Casimir inequalities for a spin-(3/2, 3/2, ½) Heisenberg strip with three sites and three squares per cell

Each cell n ∈ ℤ has spins aₙ, bₙ and cₙ of lengths 3/2, 3/2 and ½ (ħ = 1), and

H = Σₙ [aₙ·bₙ + aₙ·aₙ₊₁ + bₙ·bₙ₊₁ + bₙ·cₙ + cₙ·aₙ₊₁].

Bound the ground-state energy per cell, e, in exact rationals by adding angular momenta.

Bounds are rounded outwards (lower ones down, upper ones up). The gap and percentages come from the printed bounds, and the one after “at most” is rounded up.

Averaged over n, let x = ⟨aₙ·bₙ⟩, y = ⟨aₙ·aₙ₊₁ + bₙ·bₙ₊₁⟩/2 and z = ⟨bₙ·cₙ + cₙ·aₙ₊₁⟩/2, so that e = x + 2y + 2z. A block here is two groups of spins, with one coupling inside each and one between them. The pairs in a group of total length A add up to [A(A + 1) − Σs(s + 1)]/2, and groups of lengths A ≥ B have a scalar product in [−B(A + 1), AB]. A block's lowest level, averaged over its images under the lattice's symmetries, is a linear inequality on the means, and a linear program combines these.

Single bonds give x ≥ −15/4, y ≥ −15/4 and z ≥ −5/4, so e ≥ −15/4 − 15/2 − 5/2 = −55/4 = −13.75.

Blocks of three spins:
- a₁·(b₁ + a₂) ≥ −3/2×(3 + 1), so x + y ≥ −6 (the last optimum had −15/2).
- a₂·(a₁ + a₃) ≥ −3/2×(3 + 1), so y ≥ −3 (was −15/4).
- c₁·(b₁ + a₂) ≥ −½×(3 + 1), so z ≥ −1 (was −5/4).
Then e = (x + y) + y + 2z ≥ −6 − 3 − 2 = −11. An optimal point is x = −3, y = −3, z = −1.

Blocks of four spins:
- a₂·(a₁ + b₂ + a₃) ≥ −3/2×(9/2 + 1), so x + 2y ≥ −33/4 (was −9).
Then e = (x + 2y) + 2z ≥ −33/4 − 2 = −41/4 = −10.25. An optimal point is x = −5/2, y = −23/8, z = −1.

Blocks of five spins:
- a₂·(a₁ + c₁ + b₂ + a₃) ≥ −3/2×(5 + 1), so x + 2y + z ≥ −9 (was −37/4).
Then e = (x + 2y + z) + z ≥ −9 − 1 = −10. An optimal point is x = −7/2, y = −9/4, z = −1. Such blocks of six gain nothing in x, y and z alone.

All two-group blocks of up to six among seven consecutive spins (ordered a₁, b₁, c₁, a₂, …), with 12 unknowns, stay at −10.

From above, take products of blocks in which two groups at full length are coupled to their least total spin. The projection theorem gives the moments, and a bond between blocks has their product. Periods of 1, 2 and 3 cells were searched.
- Single spins, repeated every two cells: point a₁, c₁, b₂ up and b₁, a₂, c₂ down. Then x = −9/4, y = −9/4 and z = −3/4, so e ≤ −33/4 = −8.25.
- Pairs: nothing lower was found.
- Up to five spins: nothing lower was found.

Numerically, locally translation-invariant density matrices on 7 spins certify e ≥ −10.106 (2 s for the best cluster tried), and a matrix-product state of bond dimension 32 certifies e ≤ −9.508 (2 s). The gap between the rational bounds −10 and −33/4 is 1.75, about 18% of |e| ≈ 9.508. By the numerical bounds, the rational lower bound's own error is at most 29% of that gap.

The matrix-product state has x = −2.619, y = −2.518 and z = −0.927 (uncertified). Its excess over −10, which includes its own error, is the sum of each inequality's slack times its multiplier:

inequality | slack | multiplier | product
x + 2y + z ≥ −9 | 0.418 | 1 | 0.418
z ≥ −1 | 0.073 | 1 | 0.073

These products, from the rounded means, add up to 0.491.

With coupling J on the z bonds, e = x + 2y + 2Jz. The inequalities above give:

J | optimal x, y, z | e ≥
0 to 1/2 | −15/4, −9/4, −3/4 | −33/4 − (3/2)J
1/2 to 4 | −7/2, −9/4, −1 | −8 − 2J